Bazley's bounds for two electrons on a sphere

Two electrons on the surface of a sphere in ℝ³ have H = −½(∇₁² + ∇₂²) + V, with V = 1/r along the chord r, for unit radius. For a radius of 1 bohr the energy is E hartree. E is the second level of symmetry ³Pᵉ, whose states are functions of r times x₁y₂ − x₂y₁.

Bounds are rounded outwards (lower ones down, upper ones up). Gaps and other percentages come from the printed numbers.

Write the state as f(r) times the free state with orbital momenta 1 and 1. On f, H = 2 + K + V, and means ⟨…⟩ have the weight r³(4 − r²) on [0, 2]. Here Krᵏ = ¼k(k + 6) rᵏ − k(k + 2) rᵏ⁻², so Kr² = −8 + 4r² and Kr⁴ = −24r² + 10r⁴. ⟨Krᵏ⟩ = 0 and ⟨r⟩ = 48/35 give ⟨r⁻¹⟩ = 4/5, ⟨r²⟩ = 2, ⟨r³⟩ = 64/21, ⟨r⁴⟩ = 24/5, ⟨r⁵⟩ = 256/33, ⟨r⁶⟩ = 64/5, ⟨r⁷⟩ = 3072/143, ⟨r⁸⟩ = 256/7 and ⟨r⁹⟩ = 4096/65.

K has eigenfunctions f₀ = 1, f₁ = 1 − (1/2)r² and f₂ = 1 − (5/4)r² + (5/16)r⁴, at 0, 4 and 10, and ⟨f₁²⟩ = ⟨1 − r² + (1/4)r⁴⟩ = 1 − 2 + 6/5 = 1/5 and ⟨f₂²⟩ = ⟨1 − (5/2)r² + (35/16)r⁴ − (25/32)r⁶ + (25/256)r⁸⟩ = 1 − 5 + 21/2 − 10 + 25/7 = 1/14. If P projects on the first n, Schwarz's inequality gives Bazley's V ≥ P(PV⁻¹P)⁻¹P. K plus this smaller operator is an n × n matrix with all other levels untouched, so its levels are lower bounds. V⁻¹ = r needs
⟨f₀|r|f₀⟩ = ⟨r⟩ = 48/35
⟨f₀|r|f₁⟩ = ⟨r − (1/2)r³⟩ = 48/35 − 32/21 = −16/105
⟨f₁|r|f₁⟩ = ⟨r − r³ + (1/4)r⁵⟩ = 48/35 − 64/21 + 64/33 = 304/1155
⟨f₀|r|f₂⟩ = ⟨r − (5/4)r³ + (5/16)r⁵⟩ = 48/35 − 80/21 + 80/33 = −16/1155
⟨f₁|r|f₂⟩ = ⟨r − (7/4)r³ + (15/16)r⁵ − (5/32)r⁷⟩ = 48/35 − 16/3 + 80/11 − 480/143 = −688/15015
⟨f₂|r|f₂⟩ = ⟨r − (5/2)r³ + (35/16)r⁵ − (25/32)r⁷ + (25/256)r⁹⟩ = 48/35 − 160/21 + 560/33 − 2400/143 + 80/13 = 464/5005.
Normalized, V⁻¹ ≈ [[1.371, −0.3407, −0.05183], [−0.3407, 1.316, −0.3834], [−0.05183, −0.3834, 1.298]], which is inverted before rounding.
For n = 2, inverting and adding K gives [[0.779, 0.202], [0.202, 4.812]], with second eigenvalue 2.7955 + √(2.0165² + 0.202²) ≈ 4.822 < 10, so E − 2 ≥ 4.822.
For n = 3, inverting and adding K gives [[0.7912, 0.2342, 0.1008], [0.2342, 4.9007, 0.2754], [0.1008, 0.2754, 10.8558]], with second eigenvalue 4.901 < 18, so E − 2 ≥ 4.900.

From above, ⟨1/r − (1/2)r⟩ = 4/5 − 24/35 = 4/35 and ⟨1/r − r + (1/4)r³⟩ = 4/5 − 48/35 + 16/21 = 4/21 give the Ritz matrix [[0.800, 0.256], [0.256, 4.952]], with second eigenvalue 2.876 + √(2.076² + 0.256²) ≈ 4.968. Here are the bounds on E − 2, with gaps relative to V's shift of this level, about 0.939.
n | lower | upper | gap
2 | 4.822 | 4.969 | 16%
3 | 4.900 | 4.944 | 4.7%
4 | 4.921 | 4.941 | 2.1%
8 | 4.9365 | 4.9395 | 0.32%
16 | 4.93898 | 4.93941 | 0.046%
32 | 4.939338 | 4.939395 | 0.0061%
The last step divides the gap by 0.046/0.0061 ≈ 7.5 ≈ 2^2.9, and 98% of the rest is the lower bound's, measured from the middle of the final enclosure. Even functions miss the cusp f′(0)/f(0) = 1/3. Inner projections and Rayleigh–Ritz on 6 powers of r, odd ones included (20 ms), give 4.939393878 ≤ E − 2 ≤ 4.939393895. Altogether 6.939393878 ≤ E ≤ 6.939393895.